The ground-state spin of Mn₈ as a doubly bridged double cubane

Sites 1, 2, 7, 8 are Mn²⁺ (s = 5/2); sites 3, 4, 5, 6 are Mn³⁺ (s = 2). H = Σ J Sᵢ·Sⱼ over 14 bonds (model values, cm⁻¹):
J = 10 on 1–3, 1–4, 2–3, 2–4, 5–7, 5–8, 6–7, 6–8
J = −8 on 3–4, 3–6, 4–5, 5–6
J = 4 on 1–2, 7–8
Without diagonalizing, which total spin from 0 to 18 has the least energy E(S)? M is the total Sᶻ.

Bounds are rounded outwards (lower ones down, upper ones up). Differences and the percentage come from the printed bounds.

Lieb–Mattis fails on the loop 1–2–3–1, with its 3 antiferromagnetic bonds. A best collinear state turns 3, 4, 5, 6 down and frustrates 1–2, 7–8, for an energy −578 + 2×50 = −478 and |M| = 2.

S(A) sums the spins on the sites A, and a ⊗ b → c gives the sizes of two spins and of their sum. In a coupled state Sᵢ acts as gᵢS(A) (projection theorem), with g = 1 at first. Joining A to B adds the energy K times the product S(A)·S(B), where K = Σ J gᵢgⱼ over the bonds between them:
  Align S(1,2) to 5: g = 1/2, inner bonds 4×6.25 = 25.
  Align S(3,4) to 4: g = 1/2, inner bonds −8×4 = −32.
  Align S(5,6) to 4: g = 1/2, inner bonds −8×4 = −32.
  Align S(7,8) to 5: g = 1/2, inner bonds 4×6.25 = 25.
  S(5,6) with S(7,8), 4 ⊗ 5 → 1: product (2 − 20 − 30)/2 = −24, K = 4×10×(1/2)×(1/2) = 10, energy −240; g scales by (20 − 24)/2 = −2 and 3.
  S(1,2) with S(5,6,7,8), 5 ⊗ 1 → 6: product (42 − 30 − 2)/2 = 5, K = 0, energy 0; g scales by (30 + 5)/42 = 5/6 and 1/6.
  S(1,2,5,6,7,8) with S(3,4), 6 ⊗ 4 → 2: product (6 − 42 − 20)/2 = −28, K = 4×10×(5/12)×(1/2) − 2×8×(−1/6)×(1/2) = 29/3, energy −812/3.
So min E ≤ 2×25 − 2×32 − 240 − 812/3 = −1574/3, with S = 2. A matrix-product state certifies E(2) ≤ −539.54. Any sector with a lower bound above that is out.

Split H − 20M into solvable pieces, whose minima add up to a lower bound. M′ is a piece's own M:
  −12 S₃·S₄ is least at 2 ⊗ 2 → 4: 12×(−4) = −48; likewise S₅·S₆
  −8 S₃·S₆ is least at 2 ⊗ 2 → 4: 8×(−4) = −32; likewise S₄·S₅
  2 S(1,2,3,4)² − 8M′ is least at spin 1: 2×2 − 8×1 = −4; likewise S(5,6,7,8)²
  6 S(1,2)·S(3,4) − 12M′ is least at 5 ⊗ 4 → 1: 6×(−24) − 12×1 = −156; likewise S(5,6)·S(7,8)
Bonds in several pieces get their full J: 6 + 4 = 10 on 1–3; 4 − 12 = −8 on 3–4 (and bonds equivalent by symmetry). The pieces' fields total 12 + 8 = 20 on every site. Subtract the squares' s(s+1) terms, 118. The sum is −2×48 − 2×32 − 2×4 − 2×156 − 118 = −598, so at M = S, E(S) ≥ −598 + 20S. That reaches −539.54 at S ≈ 2.92, and excludes S ≥ 3.

A moment bound minimizes ⟨H⟩ requiring only ⟨O†O⟩ ≥ 0 for spin polynomials O of a given degree (at degree 3, scalars and vectors on connected sites), and that S² acts as S(S+1) in the moments used. Optimality adds two facts about a sector's lowest state: ⟨[H, Sᵢ·Sⱼ×Sₖ]⟩ = 0, and ⟨[O, [H, O]]⟩ ≥ 0 for O = Σ c Sᵢ·Sⱼ. Certified bounds on E(S) (costs are for S = 2), with a dash where one wasn't run:
S | multiplets | degree 1 (7 moments, <0.1 s) ≥ | degree 2 (67, <0.1 s) ≥ | + optimality (67, <0.1 s) ≥ | + degree 3 (278, 0.2 s) ≥ | trial ≤
0 | 1650 | −648.23 | −505.07 | – | – | –
1 | 4735 | −685.66 | −521.90 | −521.81 | −520.97 | −520.92
2 | 7221 | −697.01 | −539.89 | −539.87 | −539.56 | −539.54
3 | 8844 | −682.01 | −525.04 | −524.84 | −523.59 | −523.44
The spins not listed are already excluded.

Degree 1 removes none; degree 2 removes S = 0 and 1. E(2) is enclosed to 0.02 cm⁻¹ (0.0037% of 539.54). So the ground state has S = 2, as the collinear state suggests. The lowest level of another spin lies between −523.59 + 539.54 = 15.95 and −523.44 + 539.56 = 16.12 cm⁻¹ higher.

Uncertified mean ⟨Sᶻᵢ⟩ at M = S = 2 in the last relaxation (trial state in brackets): 1.79 (1.79) on {1,2,7,8}, −1.29 (−1.29) on {3,4,5,6}.